Whole electrons as constraints: the vinylidene radical anion (H₂CC⁻) as the C1–C2 bond stretches, (7e, 6o)

The model geometry is planar C2v, with these bond lengths in Å: C1–C2 1.34; C1–H1, C1–H2 1.12. Angle: H1–C1–H2 111°. From there C1–C2 is set to r = 1.34, 2.7, 3.4 and 4.3 Å, the pieces moving rigidly. At each point H is the Coulomb Hamiltonian of 7 electrons in the 6 active orbitals of a ²B₂ CASSCF/STO-3G solution, with 4 inner orbitals (3 a₁, 1 b₂) kept full. This finite model is defined by its integrals in double precision, and its lower bounds say nothing about the continuum.

The active orbitals are rotated to diagonalize their Löwdin population on one side of the bond, A (C1, H1 and H2), assigned to A if that exceeds ½, and made natural within each side. At 4.3 Å, A has orbitals 1 and 2 of these (C2v labels):
1 (a₁): on C1; C1 2p 64%, C1 2s 33%
2 (b₁): C1 2pπ
3 (a₁): C2 2s
4 (b₂): C2 2p
5 (b₁): C2 2pπ
6 (a₁): C2 2p

E(r) is H's lowest doublet eigenvalue, in millihartree (mEh) from −75.682 hartree, and the stretching energy is E(4.3 Å) − E(1.34 Å). Do the density-matrix lower bounds share out fractions of an electron, and what does it buy to forbid that?

Energy bounds are rounded outwards (lower ones down, upper ones up). The gaps and percentages that follow come from the printed numbers, and are rounded up where marked ≤.

⟨H⟩ is linear in the one- and two-electron density matrices (the moments), so its minimum under conditions that every state obeys is a lower bound, here certified in interval arithmetic. The minimizing moments are called the optimum. With annihilators a, occupations n = a†a and their total N, ⟨B†B⟩ ≥ 0 for any linear combination B of monomials aa (D), a†a† (Q) or a†a (G). For aaa (T1) or a†aa (T2), the three-electron terms cancel in ⟨B†B + BB†⟩ ≥ 0. With S_z = S = 1/2, the sum rules are ⟨X(N↑ − 4)⟩ = ⟨X(N↓ − 3)⟩ = ⟨XS₊⟩ = 0 for X = 1 or a†a.

A count K, meaning a sum of occupations with integer coefficients, has integer eigenvalues, so ⟨(K − j)(K − j − 1)⟩ ≥ 0 for every whole j. This cut is linear in the moments. It says that if ⟨K⟩ has the fractional part f, then K's variance is at least f(1 − f), where G only asks for 0.

Full CI gives a numerically exact trial state Ψ, and a stretching energy of 280.849 mEh. Each lower bound below is followed by its gap to the trial energy, as a share of that. N_A counts the active electrons on A, and is listed by its mean and variance (rounded and uncertified). A ! marks a variance that no state could have.
r | E ≤ | N_A in Ψ | E ≥ by DQG | its N_A | E ≥ by DQG+T1+T2 | its N_A
1.34 Å | −0.201 | 2.412, 0.622 | −5.54 (1.9%) | 2.411, 0.601 | −0.293 (0.033%) | 2.412, 0.621
2.7 Å | 220.434 | 2.574, 0.250 | 189.8 (11%) | 2.520, 0.113 ! | 210.13 (3.7%) | 2.523, 0.110 !
3.4 Å | 269.506 | 2.831, 0.141 | 210.8 (21%) | 2.545, 0.020 ! | 224.1 (16%) | 2.536, 0.009 !
4.3 Å | 280.648 | 2.997, 0.003 | 210.0 (25%) | 2.553, 0.011 ! | 221.8 (21%) | 2.545, 0.002 !
So at 4.3 Å, DQG and DQG+T1+T2 share the charge between the sides as no state or mixture of states could.

At 4.3 Å, Ψ has the leading weights |212110⟩ 0.9740, |210112⟩ 0.0228, |112111⟩ 0.0031 (digits are occupations), and the mean occupations 2.00, 1.00, 1.95, 1.00, 1.00, 0.05. The DQG optimum has 1.48, 1.07, 1.95, 0.93, 0.91, 0.66. A search over coefficients 0 and ±1 now adds, at first one at a time, cuts that are violated by over 0.001 (n with no arrow counts both spins). Each line describes the optimum under the cuts above it, only the first few are shown, and a sum marked ≈ was taken before rounding. From DQG, each line's cut is the best of up to six tried, except an opening one for N_A.

From DQG, where E ≥ 210.0:
K = N_A = n₁ + n₂ has the mean 1.480 + 1.074 ≈ 2.553 and, from its terms' variances and covariances, the variance 0.253 + 0.161 + 2(−0.201) ≈ 0.011, below 0.553×0.447 = 0.247 (in Ψ, 2.997 and 0.003). Imposing ⟨(K − 2)(K − 3)⟩ ≥ 0 gives E ≥ 273.78, with 90% of the gap closed.
K = n₁↑ + n₂↑ + n₃↓ + n₄↑ + n₅↑ + n₆↑ − n₃↑ − n₄↓ − n₅↓ − n₆↓ has the mean 2.687 and the variance 0.154, below 0.687×0.313 = 0.215 (in Ψ, 2.666 and 0.224). Imposing ⟨(K − 2)(K − 3)⟩ ≥ 0 gives E ≥ 274.67, with 92% of the gap closed so far.
K = n₁↓ + n₂↓ + n₃↑ + n₄↓ + n₅↓ + n₆↓ − n₁↑ − n₃↓ − n₄↑ − n₅↑ − n₆↑ has the mean −0.701 and the variance 0.171, below 0.299×0.701 = 0.210 (in Ψ, −0.667 and 0.223). Imposing ⟨K(K + 1)⟩ ≥ 0 gives E ≥ 275.33, with 92% of the gap closed so far.

From DQG+T1+T2, where E ≥ 221.8:
K = N_A = n₁ + n₂ has the mean 2.545 and the variance 0.002, below 0.545×0.455 = 0.248 (in Ψ, 2.997 and 0.003). Imposing ⟨(K − 2)(K − 3)⟩ ≥ 0 gives E ≥ 280.646, with 99.997% of the gap closed.

At 2.7 Å, the orbitals are 1 [on C1, a₁], 2 [C1 2pπ, b₁], 3 [C2 2s, a₁], 4 [C2 2p, b₂], 5 [C2 2pπ, b₁] and 6 [C2 2p, a₁], with the first 2 on A. Ψ has the leading weights |212110⟩ 0.559, |112111⟩ 0.419, |210112⟩ 0.011, |122101⟩ 0.0047, and the mean occupations 1.57, 1.00, 1.98, 1.00, 1.00, 0.45. The DQG optimum has 1.43, 1.09, 1.95, 0.99, 0.92, 0.61.

From DQG, where E ≥ 189.8:
K = N_A = n₁ + n₂ has the mean 1.426 + 1.094 ≈ 2.520 and, from its terms' variances and covariances, the variance 0.248 + 0.094 + 2(−0.114) ≈ 0.113, below 0.520×0.480 = 0.250 (in Ψ, 2.574 and 0.250). Imposing ⟨(K − 2)(K − 3)⟩ ≥ 0 gives E ≥ 210.35, with 67% of the gap closed.
K = n₂↓ + n₃↓ − n₃↑ has the mean 0.693 and the variance 0.191, below 0.693×0.307 = 0.213 (in Ψ, 0.666 and 0.224). Imposing ⟨K(K − 1)⟩ ≥ 0 gives E ≥ 211.10, with 70% of the gap closed so far.
K = n₁↑ + n₃↑ + n₆ has the mean 2.1839 and the variance 0.1418, below 0.1839×0.8161 = 0.1501 (in Ψ, 2.1703 and 0.1418). Imposing ⟨(K − 2)(K − 3)⟩ ≥ 0 gains next to nothing.
K = n₁↓ + n₃↓ − n₃↑ has the mean 0.8297 and the variance 0.1338, below 0.8297×0.1703 = 0.1413 (in Ψ, 0.8407 and 0.1344). Imposing ⟨K(K − 1)⟩ ≥ 0 gives E ≥ 211.30, with 70% of the gap closed so far.

From DQG+T1+T2, where E ≥ 210.13:
K = N_A = n₁ + n₂ has the mean 2.523 and the variance 0.110, below 0.523×0.477 = 0.249 (in Ψ, 2.574 and 0.250). Imposing ⟨(K − 2)(K − 3)⟩ ≥ 0 gives E ≥ 218.560, with 82% of the gap closed.

The lower bounds after up to 65 such cuts each (at most 12 a round), with the share of each gap that the cut for N_A alone closes, and that all of them close (– if the search found none violated by over 0.001 at the start, or there was no gap):
r | DQG and cuts | N_A alone | all cuts | DQG+T1+T2 and cuts | N_A alone | all cuts
1.34 Å | −5.36 (1.8%) | – | 3.4% | −0.293 (0.033%) | – | –
2.7 Å | 211.42 (3.2%) | 67% (E ≥ 210.35) | 71% | 218.560 (0.67%) | 82% (E ≥ 218.560) | 82%
3.4 Å | 264.41 (1.8%) | 87% (E ≥ 262.04) | 91% | 269.386 (0.043%) | 99.7% (E ≥ 269.386) | 99.7%
4.3 Å | 275.87 (1.7%) | 90% (E ≥ 273.78) | 93% | 280.646 (≤ 0.00072%) | 99.997% (E ≥ 280.646) | 99.997%

At 4.3 Å, DQG with cuts (10 s, the whole search included) is tighter than DQG+T1+T2 without (1.4 s). In this orbital space the stretching energy is at least 210.0 − (−0.201) = 210.201 mEh by DQG, and at least 280.646 − (−0.201) = 280.847 by DQG+T1+T2 and cuts.